Density-matrix bounds for triplet isocyanocarbene (HCNC) as N–C1–H bends, (6e, 6o)

The model geometry, chosen for the triplet, is planar Cs, with these bond lengths in Å: C1–N 1.28; C2–N 1.21; C1–H 1.07. Angles: C1–N–C2 180°, H–C1–N 137°. From there the angle N–C1–H is set to θ = 90°, 105°, 120°, 135°, 150°, 165° and 180°, the two arms turning rigidly in the molecular plane. At each point H is the Coulomb Hamiltonian of 6 electrons in the 6 natural orbitals of a ³A″ CASSCF/cc-pVDZ solution, with 7 inner orbitals (7 a′) kept full. This finite model is defined by its integrals in double precision, and its lower bounds say nothing about the continuum.

Orbitals at 135° (Cs labels; main atomic weights):
1 (a′): in-plane π(C–N); N 2p 66%, C2 2p 24%
2 (a″): π(C–N); N 2p 65%, C2 2p 23%
3 (a′): on C1; C1 2p 66%, C1 2s 16%
4 (a″): nonbonding π; C1 2p 75%, C2 2p 23%
5 (a″): π*(C–N); C2 2p 52%, N 2p 34%
6 (a′): in-plane π*(C2–N); C2 2p 61%, N 2p 31%

E(θ) is H's lowest triplet eigenvalue, in millihartree (mEh) from −130.622 hartree. The correlation energy will mean its depth below Φ, the high-spin determinant of these orbitals with most weight in that state. How do the lower bounds hold up along this path, and what do they prove about its shape?

Energy bounds are rounded outwards (lower ones down, upper ones up). The gaps and percentages that follow come from the printed numbers.

⟨H⟩ is linear in the one- and two-electron density matrices (the moments), so its minimum under conditions that every state obeys is a lower bound, here certified in interval arithmetic. The minimizing moments are called the optimum. With annihilators a, occupations n = a†a and their total N, ⟨B†B⟩ ≥ 0 for any linear combination B of monomials aa (D), a†a† (Q) or a†a (G). For aaa (T1) or a†aa (T2), the three-electron terms cancel in ⟨B†B + BB†⟩ ≥ 0. With S_z = S = 1, the sum rules are ⟨X(N↑ − 4)⟩ = ⟨X(N↓ − 2)⟩ = ⟨XS₊⟩ = 0 for X = 1 or a†a.

Full CI gives the trial state Ψ (³A″), which is numerically exact, so the gaps below are the lower bounds' own slack.
θ | natural occupations | weight of Φ | correlation energy | E ≤
90° | 1.94 1.94 1.00 0.99 0.06 0.05 | 0.92 | 82.3 | −35.591
105° | 1.95 1.94 1.00 0.99 0.06 0.05 | 0.93 | 80.7 | −66.352
120° | 1.95 1.94 1.00 0.99 0.06 0.05 | 0.93 | 80.5 | −80.195
135° | 1.95 1.94 1.00 1.00 0.06 0.05 | 0.93 | 81.5 | −81.182
150° | 1.94 1.94 1.00 1.00 0.06 0.06 | 0.92 | 83.6 | −73.717
165° | 1.94 1.94 1.00 1.00 0.06 0.06 | 0.92 | 86.0 | −63.577
180° | 1.94 1.94 1.00 1.00 0.06 0.06 | 0.92 | 86.9 | −58.558

Lower bounds, with each gap as a share of the correlation energy:
θ | DQ | DQG | DQG+T1 | DQG+T1+T2
90° | −244 (253%) | −40.38 (5.8%) | −37.72 (2.6%) | −36.156 (0.69%)
105° | −273 (256%) | −70.83 (5.5%) | −68.39 (2.5%) | −66.908 (0.69%)
120° | −286 (256%) | −84.58 (5.4%) | −82.21 (2.5%) | −80.751 (0.69%)
135° | −288 (254%) | −85.63 (5.5%) | −83.24 (2.5%) | −81.755 (0.70%)
150° | −284 (252%) | −78.35 (5.5%) | −75.86 (2.6%) | −74.320 (0.72%)
165° | −278 (249%) | −68.42 (5.6%) | −65.84 (2.6%) | −64.213 (0.74%)
180° | −275 (249%) | −63.51 (5.7%) | −60.89 (2.7%) | −59.211 (0.75%)
mean seconds | 0.08 | 0.2 | 0.3 | 1.8

Next is the DQG optimum, uncertified. An eigenvalue is the least value of a condition's mean square over B with coefficients of norm 1 (– if above −10⁻⁵).
θ | DQG gap | largest difference from Ψ's occupations | T1 eigenvalue | T2 eigenvalue | gap closed by T1
90° | 4.789 | 0.0086 | −0.0042 | −0.0064 | 56%
105° | 4.478 | 0.0081 | −0.0039 | −0.0058 | 54%
120° | 4.385 | 0.0078 | −0.0039 | −0.0055 | 54%
135° | 4.448 | 0.0076 | −0.0041 | −0.0057 | 54%
150° | 4.633 | 0.0075 | −0.0043 | −0.0060 | 54%
165° | 4.843 | 0.0074 | −0.0046 | −0.0064 | 53%
180° | 4.952 | 0.0074 | −0.0048 | −0.0066 | 53%

At 90°, Ψ has the leading weights |221100⟩ 0.925, |121110⟩ 0.016, |111111⟩ 0.014 (digits are occupations of that point's natural orbitals, in order). The DQG optimum violates T1, for example on orbitals 1 [π(C–N)], 2 [in-plane π(C2–N)], 3 [on C1] and 4 [nonbonding π]. Take B₁ = a₄↑a₂↓a₁↓, B₂ = a₄↓a₃↓a₁↑ and B₃ = a₄↓a₄↑a₃↓, with {B₁†, B₂} = 0 (braces are anticommutators).
rounded mean of | Ψ | DQG
{B₁†, B₁} = n₁↓n₂↓n₄↑ + (1−n₁↓)(1−n₂↓)(1−n₄↑) = 1 − n₁↓ − n₂↓ − n₄↑ + n₁↓n₂↓ + n₁↓n₄↑ + n₂↓n₄↑ | 0.9340 | 0.9307
{B₂†, B₂} = n₁↑n₃↓n₄↓ + (1−n₁↑)(1−n₃↓)(1−n₄↓) | 0.0228 | 0.0253
{B₃†, B₃} = n₃↓n₄↑n₄↓ + (1−n₃↓)(1−n₄↑)(1−n₄↓) | 0.0046 | 0.0034
{B₁†, B₃} = −[n₄↑ + (1−n₄↑)]a†₁↓a†₂↓a₄↓a₃↓ = −a†₁↓a†₂↓a₄↓a₃↓ | 0.0285 | 0.0480
{B₂†, B₃} = −[n₃↓n₄↓ − (1−n₃↓)(1−n₄↓)]a†₁↑a₄↑ = (1 − n₃↓ − n₄↓)a†₁↑a₄↑ | −0.0071 | −0.0078
For B = B₁ − 4B₂ − 14B₃, the last column gives ⟨B†B + BB†⟩ = 0.9307 + 16×0.0253 + 196×0.0034 − 28×0.0480 − 112×0.0078 = −0.2157, against 0.6072 in Ψ. Alone, this 3×3 block, the better of two tried, gives E ≥ −40.35, closing 0.6% of the gap.

At 135°, Ψ has the leading weights |221100⟩ 0.926, |211110⟩ 0.016, |111111⟩ 0.014. The DQG optimum violates T1, for example on orbitals 1 [in-plane π(C–N)], 2 [π(C–N)], 3 [on C1] and 4 [nonbonding π]. Take B₁ = a₃↑a₂↓a₁↓, B₂ = a₄↓a₃↓a₁↑ and B₃ = a₄↓a₃↓a₃↑, with {B₁†, B₂} = 0.
rounded mean of | Ψ | DQG
{B₁†, B₁} = n₁↓n₂↓n₃↑ + (1−n₁↓)(1−n₂↓)(1−n₃↑) = 1 − n₁↓ − n₂↓ − n₃↑ + n₁↓n₂↓ + n₁↓n₃↑ + n₂↓n₃↑ | 0.9359 | 0.9323
{B₂†, B₂} = n₁↑n₃↓n₄↓ + (1−n₁↑)(1−n₃↓)(1−n₄↓) | 0.0221 | 0.0242
{B₃†, B₃} = n₃↑n₃↓n₄↓ + (1−n₃↑)(1−n₃↓)(1−n₄↓) | 0.0039 | 0.0035
{B₁†, B₃} = [n₃↑ + (1−n₃↑)]a†₁↓a†₂↓a₄↓a₃↓ = a†₁↓a†₂↓a₄↓a₃↓ | 0.0261 | 0.0428
{B₂†, B₃} = [n₃↓n₄↓ − (1−n₃↓)(1−n₄↓)]a†₁↑a₃↑ = −(1 − n₃↓ − n₄↓)a†₁↑a₃↑ | 0.0069 | 0.0080
For B = B₁ + 5B₂ − 15B₃, the last column gives ⟨B†B + BB†⟩ = 0.9323 + 25×0.0242 + 225×0.0035 − 30×0.0428 − 150×0.0080 = −0.1592, against 0.5479 in Ψ. Alone, this 3×3 block gives E ≥ −85.61, closing 0.4% of the gap.

That optimum also violates T2, for example on orbitals 1 [in-plane π(C–N)], 3 [on C1], 4 [nonbonding π] and 5 [π*(C–N)]. Take B₁ = a†₄↑a₃↑a₁↓, B₂ = a†₅↑a₄↓a₄↑ and B₃ = a†₅↑a₃↓a₃↑, with {B₁†, B₂} = 0.
rounded mean of | Ψ | DQG
{B₁†, B₁} = n₁↓n₃↑(1−n₄↑) + (1−n₁↓)(1−n₃↑)n₄↑ = n₄↑ + n₁↓n₃↑ − n₁↓n₄↑ − n₃↑n₄↑ | 0.0173 | 0.0184
{B₂†, B₂} = n₄↑n₄↓(1−n₅↑) + (1−n₄↑)(1−n₄↓)n₅↑ | 0.0108 | 0.0136
{B₃†, B₃} = n₃↑n₃↓(1−n₅↑) + (1−n₃↑)(1−n₃↓)n₅↑ | 0.0028 | 0.0028
{B₁†, B₃} = [n₃↑ + (1−n₃↑)]a†₁↓a†₅↑a₄↑a₃↓ = a†₁↓a†₅↑a₄↑a₃↓ | −0.0048 | −0.0074
{B₂†, B₃} = [(1−n₅↑) + n₅↑]a†₄↑a†₄↓a₃↓a₃↑ = a†₄↑a†₄↓a₃↓a₃↑ | −0.0013 | −0.0033
For B = B₁ + B₂ + 3B₃, the last column gives ⟨B†B + BB†⟩ = 0.0184 + 0.0136 + 9×0.0028 − 6×0.0074 − 6×0.0033 = −0.0070, against 0.0167 in Ψ. Alone, this 3×3 block gains next to nothing.

At 180°, where the DQG gap is largest in mEh, Ψ has the leading weights |221100⟩ 0.920, |121110⟩ 0.016, |211101⟩ 0.016. The DQG optimum violates T1, for example on orbitals 1, 2 [π(C–N)], 3, 4 [nonbonding π] and 5, 6 [π*(C–N)]. Take B₁ = a₆↓a₆↑a₅↑, B₂ = a₆↓a₆↑a₁↑, B₃ = a₆↑a₄↓a₃↑ and B₄ = a₆↑a₅↑a₂↓.
rounded mean of | Ψ | DQG
{B₁†, B₁} = n₅↑n₆↑n₆↓ + (1−n₅↑)(1−n₆↑)(1−n₆↓) = 1 − n₅↑ − n₆↑ − n₆↓ + n₅↑n₆↑ + n₅↑n₆↓ + n₆↑n₆↓ | 0.9245 | 0.9201
{B₂†, B₂} = n₁↑n₆↑n₆↓ + (1−n₁↑)(1−n₆↑)(1−n₆↓) | 0.0231 | 0.0264
{B₃†, B₃} = n₃↑n₄↓n₆↑ + (1−n₃↑)(1−n₄↓)(1−n₆↑) | 0.0195 | 0.0218
{B₄†, B₄} = n₂↓n₅↑n₆↑ + (1−n₂↓)(1−n₅↑)(1−n₆↑) | 0.0105 | 0.0080
{B₁†, B₂} = [n₆↑n₆↓ − (1−n₆↑)(1−n₆↓)]a†₅↑a₁↑ = −(1 − n₆↑ − n₆↓)a†₅↑a₁↑ | 0.0621 | 0.0634
{B₁†, B₃} = −[n₆↑ + (1−n₆↑)]a†₅↑a†₆↓a₄↓a₃↑ = −a†₅↑a†₆↓a₄↓a₃↑ | 0.0009 | 0.0023
{B₁†, B₄} = [n₅↑n₆↑ − (1−n₅↑)(1−n₆↑)]a†₆↓a₂↓ = −(1 − n₅↑ − n₆↑)a†₆↓a₂↓ | 0.0496 | 0.0499
{B₂†, B₃} = −[n₆↑ + (1−n₆↑)]a†₁↑a†₆↓a₄↓a₃↑ = −a†₁↑a†₆↓a₄↓a₃↑ | −0.0001 | −0.0010
{B₂†, B₄} = −[n₆↑ + (1−n₆↑)]a†₁↑a†₆↓a₅↑a₂↓ = −a†₁↑a†₆↓a₅↑a₂↓ | −0.0051 | −0.0058
{B₃†, B₄} = [n₆↑ + (1−n₆↑)]a†₃↑a†₄↓a₅↑a₂↓ = a†₃↑a†₄↓a₅↑a₂↓ | −0.0072 | −0.0098
For B = B₁ − 4B₂ − 4B₃ − 9B₄, the last column gives ⟨B†B + BB†⟩ = 0.9201 + 16×0.0264 + 16×0.0218 + 81×0.0080 − 8×0.0634 − 8×0.0023 − 18×0.0499 − 32×0.0010 − 72×0.0058 − 72×0.0098 = −0.2397, against 0.1710 in Ψ. Alone, this 4×4 block gives E ≥ −63.46, closing 1.0% of the gap.

That optimum also violates T2, for example on orbitals 1 [π(C–N)], 3, 4 [nonbonding π] and 6 [π*(C–N)]. Take B₁ = a†₃↓a₆↑a₄↓ and B₂ = a†₁↓a₄↓a₄↑.
rounded mean of | Ψ | DQG
{B₁†, B₁} = (1−n₃↓)n₄↓n₆↑ + n₃↓(1−n₄↓)(1−n₆↑) = n₃↓ − n₃↓n₄↓ − n₃↓n₆↑ + n₄↓n₆↑ | 0.01883 | 0.02135
{B₂†, B₂} = (1−n₁↓)n₄↑n₄↓ + n₁↓(1−n₄↑)(1−n₄↓) | 0.00477 | 0.00408
{B₁†, B₂} = [n₄↓ + (1−n₄↓)]a†₁↓a†₆↑a₄↑a₃↓ = a†₁↓a†₆↑a₄↑a₃↓ | −0.00723 | −0.00980
In the last column the cross term's size exceeds the Cauchy–Schwarz limit √(0.02135×0.00408) = 0.00933. For B = B₁ + 2B₂, ⟨B†B + BB†⟩ = 0.02135 + 4×0.00408 − 4×0.00980 = −0.00153, against 0.00899 in Ψ. Alone, this 2×2 block gains next to nothing.

One point's lower bound and another's upper bound enclose E(180°) − E(135°), which the trial energies put at 22.624.
conditions | at least | at most | width over that
DQG | −63.51 − (−81.182) = 17.672 | −58.558 − (−85.63) = 27.072 | 42%
DQG+T1 | −60.89 − (−81.182) = 20.292 | −58.558 − (−83.24) = 24.682 | 19%
DQG+T1+T2 | −59.211 − (−81.182) = 21.971 | −58.558 − (−81.755) = 23.197 | 5.4%
DQG+T1+T2 proves that 135° is the lowest of these points in this orbital space, whereas DQG+T1 cannot rule out 120°.